Magnetization steps of spins 1/2 on an elongated pentagonal pyramid

All 11 sites have spin s = 1/2. H = Σ J Sᵢ·Sⱼ over 20 bonds:
J = 3 on 1–2, 1–5, 1–11, 2–3, 2–11, 3–4, 3–11, 4–5, 4–11, 5–11
J = 1 on 1–6, 2–7, 3–8, 4–9, 5–10, 6–7, 6–10, 7–8, 8–9, 9–10
Bound the lowest energy E(S) of each total spin. With M the total Sᶻ, which M are provably the ground state's in H − hM?

Bounds on E(S) are rounded outwards (lower ones down, upper ones up), and the largest ε is rounded up. Gaps, steps and percentages come from the printed numbers.

The polarized state has E(11/2) = 10×0.75 + 10×0.25 = 10. A magnon Σ uᵢS⁻ᵢ lowers this by ε if εuᵢ = Σⱼ J sⱼ(uᵢ − uⱼ). Here Σⱼ J sⱼ is 5 on {1…5}, 1.5 on {6…10} and 7.5 on {11}, which leads to ε(ε² − 10ε + 33/4)(ε⁴ − 15ε³ + (291/4)ε² − (535/4)ε + 311/4)² = 0. The largest ε is the top root of ε² − 10ε + 33/4, just under 9.0927. Magnons are bosons whose hard cores and SᶻSᶻ repulsion (J > 0) only raise the energy, so E(11/2 − k) ≥ 10 − 9.0927k, and ε is the saturation field.

For S = 5/2, split H − 2M into solvable pieces, whose minima add up to a lower bound. S(A) sums the spins on the sites A, and a ⊗ b → c gives the sizes of two spins and of their sum. M′ is a piece's own M:
  0.1 S₁·S₂ − 0.1M′ is least at 1/2 ⊗ 1/2 → 0: 0.1×(−0.75) − 0.1×0 = −0.075; likewise S₁·S₅, S₂·S₃, S₃·S₄ and S₄·S₅
  0.5 S₆·S₇ − 0.5M′ is least at 1/2 ⊗ 1/2 → 0: 0.5×(−0.75) − 0.5×0 = −0.375; likewise S₆·S₁₀, S₇·S₈, S₈·S₉ and S₉·S₁₀
  0.45 S₁·S(2,5) is least at 1/2 ⊗ 1 → 1/2: 0.45×(−1) = −0.45; likewise S₂·S(1,3), S₃·S(2,4), S₄·S(3,5) and S₅·S(1,4)
  0.75 S(1,2,11)² − 0.4M′ is least at spin 1/2: 0.75×0.75 − 0.4×(1/2) = 0.3625; likewise S(1,5,11)², S(2,3,11)², S(3,4,11)² and S(4,5,11)²
  0.5 S(1,7)·S(2,6) − 0.5M′ is least at 1 ⊗ 1 → 0: 0.5×(−2) − 0.5×0 = −1; likewise S(1,10)·S(5,6), S(2,8)·S(3,7), S(3,9)·S(4,8) and S(4,10)·S(5,9)
Bonds in several pieces get their full J: 1.5 + 0.5 + 2×0.45 + 0.1 = 3 on 1–2; 2×0.5 = 1 on 1–6, 6–7; 2×1.5 = 3 on 1–11 (and bonds equivalent by symmetry). The pieces' fields total 2×0.5 + 2×0.4 + 2×0.1 = 2 on 1…5; 4×0.5 = 2 on 6…10; 5×0.4 = 2 on 11. Subtract the squares' s(s+1) terms, 8.4375. The sum is −5×0.075 − 5×0.375 − 5×0.45 + 5×0.3625 − 5×1 − 8.4375 = −16.125, so at M = S, E(S) ≥ −16.125 + 2S.

A moment bound minimizes ⟨H⟩ requiring only ⟨O†O⟩ ≥ 0 for spin polynomials O of a given degree (at degree 3, scalars and vectors on connected sites), and that S² acts as S(S+1) in the moments used. From degree 2 it also uses two facts about a sector's lowest state: ⟨[H, Sᵢ·Sⱼ×Sₖ]⟩ = 0, and ⟨[O, [H, O]]⟩ ≥ 0 for O = Σ c Sᵢ·Sⱼ. At S = 5/2 the sizes are 9 (<0.1 s), 123 (0.1 s) and 590 (0.7 s) moments. Certified bounds on E(S), with the pieces retuned for each S:
S | multiplets | magnons ≥ | pieces ≥ | degree 1 ≥ | degree 2 ≥ | degree 3 ≥ | trial ≤
9/2 | 10 | 0.907 | −0.596 | −8.088 | 0.907 | 0.907 | 0.908
7/2 | 44 | −8.186 | −7.917 | −11.496 | −3.949 | −3.741 | −3.673
5/2 | 110 | −17.279 | −11.125 | −14.105 | −7.350 | −7.113 | −7.027
3/2 | 165 | −26.371 | −13.125 | −15.954 | −9.433 | −9.135 | −8.860
1/2 | 132 | −35.464 | −13.125 | −17.059 | −10.618 | −10.363 | −10.328

Relative to the spectrum's width, about 10 + 10.328 = 20.328, the worst gaps to the trial energies are 124% for magnons (at S = 1/2), 21% for pieces (at S = 3/2), 44% for degree 1 (at S = 9/2), 2.8% for degree 2 (at S = 3/2) and 1.4% for degree 3 (at S = 3/2).

M = S is lowest wherever its trial energy − hS is below the lower bound − hS′ of every other spin S′. That proves these steps below saturation:
  M = 1/2 between h = 0 and −9.135 + 10.328 = 1.193
  M = 3/2 between h = −8.86 + 10.363 = 1.503 and −7.113 + 8.86 = 1.747
  M = 5/2 between h = −7.027 + 9.135 = 2.108 and −3.741 + 7.027 = 3.286
  M = 7/2 between h = −3.673 + 7.113 = 3.44 and 0.907 + 3.673 = 4.58
  M = 9/2 between h = 0.908 + 3.741 = 4.649 and 10 − 0.908 = 9.092
The widest of these, at 9/11 of the full M, spans 49% of the saturation field.